The ground-state spin of Cu₁₀Fe₂ as a cubane inside an eight-membered ring

Sites 1…7, 9, 10, 11 are Cu²⁺ (s = 1/2); sites 8, 12 are Fe³⁺ (s = 5/2). H = Σ J Sᵢ·Sⱼ over 26 bonds (model values, cm⁻¹):
J = 40 on 1–2, 1–3, 1–12, 2–4, 2–8, 3–4, 3–8, 4–12
J = 30 on 1–4, 2–3
J = 20 on 1–5, 1–6, 2–6, 2–7, 3–9, 3–10, 4–10, 4–11, 5–6, 5–12, 6–7, 7–8, 8–9, 9–10, 10–11, 11–12
Without diagonalizing, which total spin from 0 to 10 has the least energy E(S)? M is the total Sᶻ.

Bounds are rounded outwards (lower ones down, upper ones up) unless marked “about”. Differences and the percentage come from the printed bounds.

Lieb–Mattis fails on the loop 1–2–3–1, with its 3 antiferromagnetic bonds. A best collinear state turns 2, 3, 7, 9, 12 down and frustrates 10 bonds, for an energy −415 + 2×55 = −305 and |M| = 1. Others tie with it at |M| = 0.

S(A) sums the spins on the sites A, and a ⊗ b → c gives the sizes of two spins and of their sum. In a coupled state Sᵢ acts as gᵢS(A) (projection theorem), with g = 1 at first. Joining A to B adds the energy K times the product S(A)·S(B), where K = Σ J gᵢgⱼ over the bonds between them:
  Align S(1,4,5,11) to 2: g = 1/4, inner bonds 30×0.25 + 2×20×0.25 = 17.5.
  Align S(3,9) to 1: g = 1/2, inner bonds 20×0.25 = 5.
  S₂ with S₈, 1/2 ⊗ 5/2 → 2: product (6 − 0.75 − 8.75)/2 = −1.75, K = 40, energy −70; g scales by (0.75 − 1.75)/6 = −1/6 and 7/6.
  S(2,8) with S₁₀, 2 ⊗ 1/2 → 5/2: product (8.75 − 6 − 0.75)/2 = 1, K = 0, energy 0; g scales by (6 + 1)/8.75 = 4/5 and 1/5.
  S(1,4,5,11) with S₁₂, 2 ⊗ 5/2 → 1/2: product (0.75 − 6 − 8.75)/2 = −7, K = 2×40×(1/4) + 2×20×(1/4) = 30, energy −210; g scales by (6 − 7)/0.75 = −4/3 and 7/3.
  S(1,4,5,11,12) with S(3,9), 1/2 ⊗ 1 → 3/2: product (3.75 − 0.75 − 2)/2 = 0.5, K = 2×40×(−1/3)×(1/2) = −40/3, energy −20/3; g scales by (0.75 + 0.5)/3.75 = 1/3 and 2/3.
  S(1,3,4,5,9,11,12) with S(2,8,10), 3/2 ⊗ 5/2 → 1: product (2 − 3.75 − 8.75)/2 = −5.25, K = 2×40×(−2/15)×(−1/9) + 30×(−2/15)×(1/3) + 40×(1/3)×(14/15) + 2×20×(1/5)×(1/3) + 2×20×(−1/9)×(1/5) + 20×(1/3)×(14/15) = 548/27, energy −959/9; g scales by (3.75 − 5.25)/2 = −3/4 and 7/4.
  S(1…5,8…12) with S₆, 1 ⊗ 1/2 → 3/2: product (3.75 − 2 − 0.75)/2 = 0.5, K = 2×20×(1/12) + 20×(−7/30) = −4/3, energy −2/3; g scales by (2 + 0.5)/3.75 = 2/3 and 1/3.
  S(1…6,8…12) with S₇, 3/2 ⊗ 1/2 → 1: product (2 − 3.75 − 0.75)/2 = −1.25, K = 20×(−7/45) + 20×(1/3) + 20×(49/45) = 76/3, energy −95/3.
So min E ≤ 17.5 + 5 − 70 − 210 − 20/3 − 959/9 − 2/3 − 95/3 = −7255/18, with S = 1. A matrix-product state certifies E(1) ≤ −423.16. Any sector with a lower bound above that is out.

Split H − 73M into solvable pieces, whose minima add up to a lower bound. M′ is a piece's own M:
  14 S₅·S₆ − 14M′ is least at 1/2 ⊗ 1/2 → 0: 14×(−0.75) − 14×0 = −10.5; likewise S₆·S₇, S₉·S₁₀ and S₁₀·S₁₁
  2 S₁·S(3,5,6,12) is least at 1/2 ⊗ 4 → 7/2: 2×(−2.5) = −5; likewise S₂·S(4,6,7,8), S₃·S(1,8,9,10) and S₄·S(2,10,11,12)
  8 S₁·S(2,3,5,6,12) is least at 1/2 ⊗ 9/2 → 4: 8×(−2.75) = −22; likewise S₂·S(1,4,6,7,8), S₃·S(1,4,8,9,10) and S₄·S(2,3,10,11,12)
  16 S₈·S(2,3,7,9) − 40M′ is least at 5/2 ⊗ 2 → 3/2: 16×(−5.5) − 40×(3/2) = −148; likewise S₁₂·S(1,4,5,11)
  2 S(1,2,6)² − M′ is least at spin 1/2: 2×0.75 − 1×(1/2) = 1; likewise S(3,4,10)²
  5 S(1,4,12)² − 13M′ is least at spin 3/2: 5×3.75 − 13×(3/2) = −0.75; likewise S(2,3,8)²
  3 S(1,5,6)² − 9M′ is least at spin 1/2: 3×0.75 − 9×(1/2) = −2.25; likewise S(2,6,7)², S(3,9,10)² and S(4,10,11)²
  2 S(1,5,12)² − 10M′ is least at spin 3/2: 2×3.75 − 10×(3/2) = −7.5; likewise S(2,7,8)², S(3,8,9)² and S(4,11,12)²
  10 S(1,2,3,4)² is least at spin 0: 10×0 = 0
Bonds in several pieces get their full J: 20 + 2×8 + 4 = 40 on 1–2; 20 + 2×8 + 2×2 = 40 on 1–3; 20 + 10 = 30 on 1–4; 8 + 6 + 4 + 2 = 20 on 1–5, 1–6; 16 + 10 + 8 + 4 + 2 = 40 on 1–12; 14 + 6 = 20 on 5–6; 16 + 4 = 20 on 5–12 (and bonds equivalent by symmetry). The pieces' fields total 40 + 13 + 10 + 9 + 1 = 73 on 1, 2, 3, 4; 40 + 14 + 10 + 9 = 73 on 5, 7, 9, 11; 2×14 + 2×9 + 1 = 47 on 6, 10; 40 + 13 + 2×10 = 73 on 8, 12. The field missing on single spins costs at most 2×26×(1/2) = 26. Subtract the squares' s(s+1) terms, 250.5. The sum is −4×10.5 − 4×5 − 4×22 − 2×148 + 2×1 − 2×0.75 − 4×2.25 − 4×7.5 − 26 − 250.5 = −761, so at M = S, E(S) ≥ −761 + 73S. That reaches −423.16 at S ≈ 4.63, and excludes S ≥ 5.

A moment bound minimizes ⟨H⟩ requiring only ⟨O†O⟩ ≥ 0 for spin polynomials O of a given degree (at degree 3, scalars and vectors on connected sites), and that S² acts as S(S+1) in the moments used. Optimality adds two facts about a sector's lowest state: ⟨[H, Sᵢ·Sⱼ×Sₖ]⟩ = 0, and ⟨[O, [H, O]]⟩ ≥ 0 for O = Σ c Sᵢ·Sⱼ. Certified bounds on E(S) (costs are for S = 1), with a dash where one wasn't run:
S | multiplets | degree 1 (21 moments, <0.1 s) ≥ | degree 2 (452, 0.4 s) ≥ | + optimality (452, 1 s) ≥ | + degree 3 (2629, 12 s) ≥ | trial ≤
0 | 252 | −654.83 | −418.52 | −417.81 | −416.88 | −416.82
1 | 671 | −658.91 | −425.57 | −424.82 | −423.41 | −423.16
2 | 901 | −639.94 | −422.33 | −421.01 | −419.34 | −419.01
3 | 946 | −608.31 | −392.98 | – | – | –
4 | 846 | −566.12 | −345.89 | – | – | –
The spins not listed are already excluded.

Degree 1 removes none; degree 2 removes S = 0, 2, 3 and 4. E(1) is enclosed to 0.25 cm⁻¹ (0.059% of 423.16). So the ground state has S = 1. The lowest level of another spin lies between −419.34 + 423.16 = 3.82 and −419.01 + 423.41 = 4.4 cm⁻¹ higher. In H − hM, no higher spin crosses before h = 3.82 cm⁻¹, about 4.1 T at g = 2 (0.9337 cm⁻¹ per tesla).

Uncertified mean ⟨Sᶻᵢ⟩ at M = S = 1 in the last relaxation (trial state in brackets): −0.07 (−0.06) on {1,2,3,4}, −0.14 (−0.14) on {5,7,9,11}, 0.43 (0.43) on {6,10}, 0.48 (0.46) on {8,12}. Over all sites they add up to M, apart from rounding.